The second electron miniband of a nonpolar GaN/AlGaN superlattice with seven layers in 9.1 nm

At zero in-plane momentum, an electron's envelope u(z) has H = −(d/dz) p (d/dz) + V, with p = (38.1/m) meV nm² for a relative mass m. These model layers repeat without end:

layer | material | d (nm) | V (meV) | m
1 | Al0.5Ga0.5N | 0.8 | 850 | 0.26
2 | GaN | 2 | 0 | 0.2
3 | Al0.5Ga0.5N | 0.8 | 850 | 0.26
4 | GaN | 2 | 0 | 0.2
5 | Al0.5Ga0.5N | 1 | 850 | 0.26
6 | GaN | 2 | 0 | 0.2
7 | Al0.1Ga0.9N | 0.5 | 160 | 0.21

Enclose miniband 2 for all Bloch vectors, in meV.

All bounds are rounded outwards (lower ones down, upper ones up). Widths, gaps and percentages come from the printed bounds.

A free (Neumann) cut lets u jump, so it can only lower the levels. A hard (Dirichlet) one forces u = 0, and can only raise them. Neither leaves any dependence on the Bloch vector. Cutting all seven interfaces leaves boxes with levels V + p(jπ/d)², from j = 0 if free and j = 1 if hard. Here p ≈ 146.54, 190.50, 146.54, 190.50, 146.54, 190.50, 181.429 and pπ²/d² ≈ 2259.8, 470.04, 2259.8, 470.04, 1446.3, 470.04, 7162.5. Rounded outwards, the free levels start 0, 0, 0 and the hard ones 471, 471, 471.

Cutting through the middles of layers 1, 3 and 5 leaves three wells.

between layers | lowest free levels ≥ | lowest hard levels ≤
1 and 3 | 157.8, 623.5 | 240.0
3 and 5 | 164.0 | 231.8, 933.2
5 and 1 | 142.1, 524.9 | 180.4, 710.4

Sorted, these put miniband 2 in [157.8, 231.8] and miniband 3 above 164.0, which doesn't separate them.

Each level is certified by a count. A layer's solution with end values u and w gives ⟨H − E⟩ = a(u² + w²) − 2buw, where q = √(|E − V|/p), a = pq cot qd and b = pq/sin qd (hyperbolic if E < V). Adding these forms gives an exact Schur complement, a cyclic matrix in which neighbouring interfaces couple by −b (the last by +b if u is antiperiodic). So the levels below E number Σ ⌊qd/π⌋, over layers with E > V, plus that matrix's negative pivots (Wittrick–Williams).

By Floquet theory the bottom of miniband 2 is the second antiperiodic level. At E = 174.4, with p and q unrounded in the later columns:

layer | E − V | q | qd | a | b
1 | −675.6 | 2.1472 | 1.718 | 335.589 | 116.698
2 | 174.4 | 0.9568 | 1.914 | −65.056 | 193.534
3 | −675.6 | 2.1472 | 1.718 | 335.589 | 116.698
4 | 174.4 | 0.9568 | 1.914 | −65.056 | 193.534
5 | −675.6 | 2.1472 | 2.147 | 323.350 | 74.526
6 | 174.4 | 0.9568 | 1.914 | −65.056 | 193.534
7 | 14.4 | 0.2817 | 0.141 | 360.454 | 364.060

From the interface before layer 1, the diagonal is 696.043, 270.533, 270.533, 270.533, 258.294, 258.294, 295.398 and the corner entry 364.060. These rounded entries have pivots 696, 251, 121, 158, 21.6, 1.3, −88.0, of the same signs as the exact ones, so the count is 0 + 1 = 1 and the bottom is above 174.4.

The top of miniband 2 is the second periodic level. At E = 186.2:

layer | E − V | q | qd | a | b
1 | −663.8 | 2.1283 | 1.703 | 333.302 | 117.550
2 | 186.2 | 0.9886 | 1.977 | −81.076 | 205.047
3 | −663.8 | 2.1283 | 1.703 | 333.302 | 117.550
4 | 186.2 | 0.9886 | 1.977 | −81.076 | 205.047
5 | −663.8 | 2.1283 | 2.128 | 320.850 | 75.317
6 | 186.2 | 0.9886 | 1.977 | −81.076 | 205.047
7 | 26.2 | 0.3800 | 0.190 | 358.480 | 365.050

From the interface before layer 1, the diagonal is 691.782, 252.226, 252.226, 252.226, 239.774, 239.774, 277.404 and the corner entry −365.050. These rounded entries have pivots 692, 232, 71.2, 58.1, −483, 252, −0.13, of the same signs as the exact ones, so the count is 0 + 2 = 2 and the top is below 186.2.

Bisecting on the same count gives the levels for each choice of cut:

cut at | bottom ≥ | top ≤ | excess over the last row's width | time
every interface | 0 | 471 | 3895% | –
every barrier | 157.8 | 231.8 | 528% | 0.4 s
middle of layer 1 only | 165.5 | 186.7 | 80% | 0.1 s on average
middle of layer 2 only | 169.3 | 197.2 | 137% | –
middle of layer 3 only | 174.3 | 214.2 | 238% | –
middle of layer 4 only | 170.5 | 198.3 | 136% | –
middle of layer 5 only | 170.5 | 186.3 | 34% | –
middle of layer 6 only | 170.5 | 214.0 | 269% | –
middle of layer 7 only | 173.7 | 212.1 | 226% | –
no cut | 174.40 | 186.19 | – | 0.1 s

The free cut in layer 1 loses about 8.9 at the bottom. Adding γu² just after it and subtracting γu² just before it changes nothing in the uncut crystal, but makes the bound 172.81 at γ = 160, 174.40 at γ = 320 and 171.49 at γ = 640 meV nm. These γ are chosen from the uncut crystal's edge state, as about half, once and twice its p(du/dz)/u ≈ 321 there.

With no cut, the bottom is also at most 174.41 and the top at least 186.18, so the width lies in [11.77, 11.79]. Miniband 1 ends in [154.72, 154.73], so the gap below lies in [19.67, 19.69]. Miniband 3 starts in [214.15, 214.16], so the gap above lies in [27.96, 27.98].